The ground-state spin of Cu₁₅ as a triangle between two hexagons

All 15 sites are Cu²⁺ (s = 1/2). H = Σ J Sᵢ·Sⱼ over 24 bonds (model values, cm⁻¹):
J = 60 on 1–3, 1–5, 1–6, 2–3, 3–5, 4–5, 7–9, 7–11, 7–12, 8–9, 9–11, 10–11
J = 40 on 2–13, 4–14, 6–15, 8–13, 10–14, 12–15
J = 20 on 1–2, 3–4, 5–6, 7–8, 9–10, 11–12
Without diagonalizing, which total spin from 1/2 to 15/2 has the least energy E(S)? M is the total Sᶻ.

Bounds are rounded outwards (lower ones down, upper ones up) unless marked “about”. Differences and the percentage come from the printed bounds.

Lieb–Mattis fails on the loop 1–2–3–1, with its 3 antiferromagnetic bonds. A best collinear state turns 3, 4, 6, 9, 10, 12, 13 down and frustrates 1–2, 1–5, 3–4, 7–8, 7–11, 9–10, for an energy −270 + 2×50 = −170 and |M| = 1/2. A matrix-product state certifies E(1/2) ≤ −340.17. Any sector with a lower bound above that is out.

Split H − 96M into solvable pieces, whose minima add up to a lower bound. S(A) sums the spins on the sites A, and a ⊗ b → c gives the sizes of two spins and of their sum. M′ is a piece's own M:
  24 S₁·S₆ − 24M′ is least at 1/2 ⊗ 1/2 → 0: 24×(−0.75) − 24×0 = −18; likewise S₂·S₃, S₄·S₅, S₇·S₁₂, S₈·S₉ and S₁₀·S₁₁
  24 S₂·S₁₃ − 24M′ is least at 1/2 ⊗ 1/2 → 0: 24×(−0.75) − 24×0 = −18; likewise S₄·S₁₄, S₆·S₁₅, S₈·S₁₃, S₁₀·S₁₄ and S₁₂·S₁₅
  16 S₂·S(3,13) − 24M′ is least at 1/2 ⊗ 1 → 1/2: 16×(−1) − 24×(1/2) = −28; likewise S₄·S(5,14), S₆·S(1,15), S₈·S(9,13), S₁₀·S(11,14) and S₁₂·S(7,15)
  10 S(1,2,3)² − 24M′ is least at spin 1/2: 10×0.75 − 24×(1/2) = −4.5; likewise S(1,5,6)², S(3,4,5)², S(7,8,9)², S(7,11,12)² and S(9,10,11)²
  20 S(1,3,5)² is least at spin 1/2: 20×0.75 = 15; likewise S(7,9,11)²
Bonds in several pieces get their full J: 40 + 20 = 60 on 1–3; 24 + 20 + 16 = 60 on 1–6; 24 + 16 = 40 on 2–13 (and bonds equivalent by symmetry). The pieces' fields total 4×24 = 96 on every site. Subtract the squares' s(s+1) terms, 225. The sum is −6×18 − 6×18 − 6×28 − 6×4.5 + 2×15 − 225 = −606, so at M = S, E(S) ≥ −606 + 96S. That reaches −340.17 at S ≈ 2.77, and excludes S ≥ 7/2.

A moment bound minimizes ⟨H⟩ requiring only ⟨O†O⟩ ≥ 0 for spin polynomials O of a given degree (at degree 3, scalars and vectors on connected sites), and that S² acts as S(S+1) in the moments used. Optimality adds two facts about a sector's lowest state: ⟨[H, Sᵢ·Sⱼ×Sₖ]⟩ = 0, and ⟨[O, [H, O]]⟩ ≥ 0 for O = Σ c Sᵢ·Sⱼ. Certified bounds on E(S) (costs are for S = 1/2), with a dash where one wasn't run:
S | multiplets | degree 1 (19 moments, <0.1 s) ≥ | degree 2 (712, 1 s) ≥ | + optimality (712, 3 s) ≥ | + degree 3 (1902, 6 s) ≥ | trial ≤
1/2 | 1430 | −547.69 | −345.88 | −344.95 | −341.67 | −340.17
3/2 | 2002 | −525.93 | −328.49 | −325.98 | −321.70 | −320.08
5/2 | 1638 | −489.57 | −282.21 | – | – | –
The spins not listed are already excluded.

Degree 1 removes none; degree 2 removes S = 3/2 and 5/2. E(1/2) is enclosed to 1.5 cm⁻¹ (0.44% of 340.17). So the ground state has S = 1/2, as the collinear state suggests. The lowest level of another spin lies between −321.7 + 340.17 = 18.47 and −320.08 + 341.67 = 21.59 cm⁻¹ higher. In H − hM, no higher spin crosses before h = 18.47 cm⁻¹, about 20 T at g = 2 (0.9337 cm⁻¹ per tesla).

Uncertified, symmetrized ⟨Sᵢ·Sⱼ⟩ at S = 1/2 in the last relaxation (trial state in brackets), for one bond of each symmetry class: 0.06 (0.06) on 1–2, −0.18 (−0.18) on 1–3, −0.53 (−0.53) on 1–6, −0.39 (−0.38) on 2–13.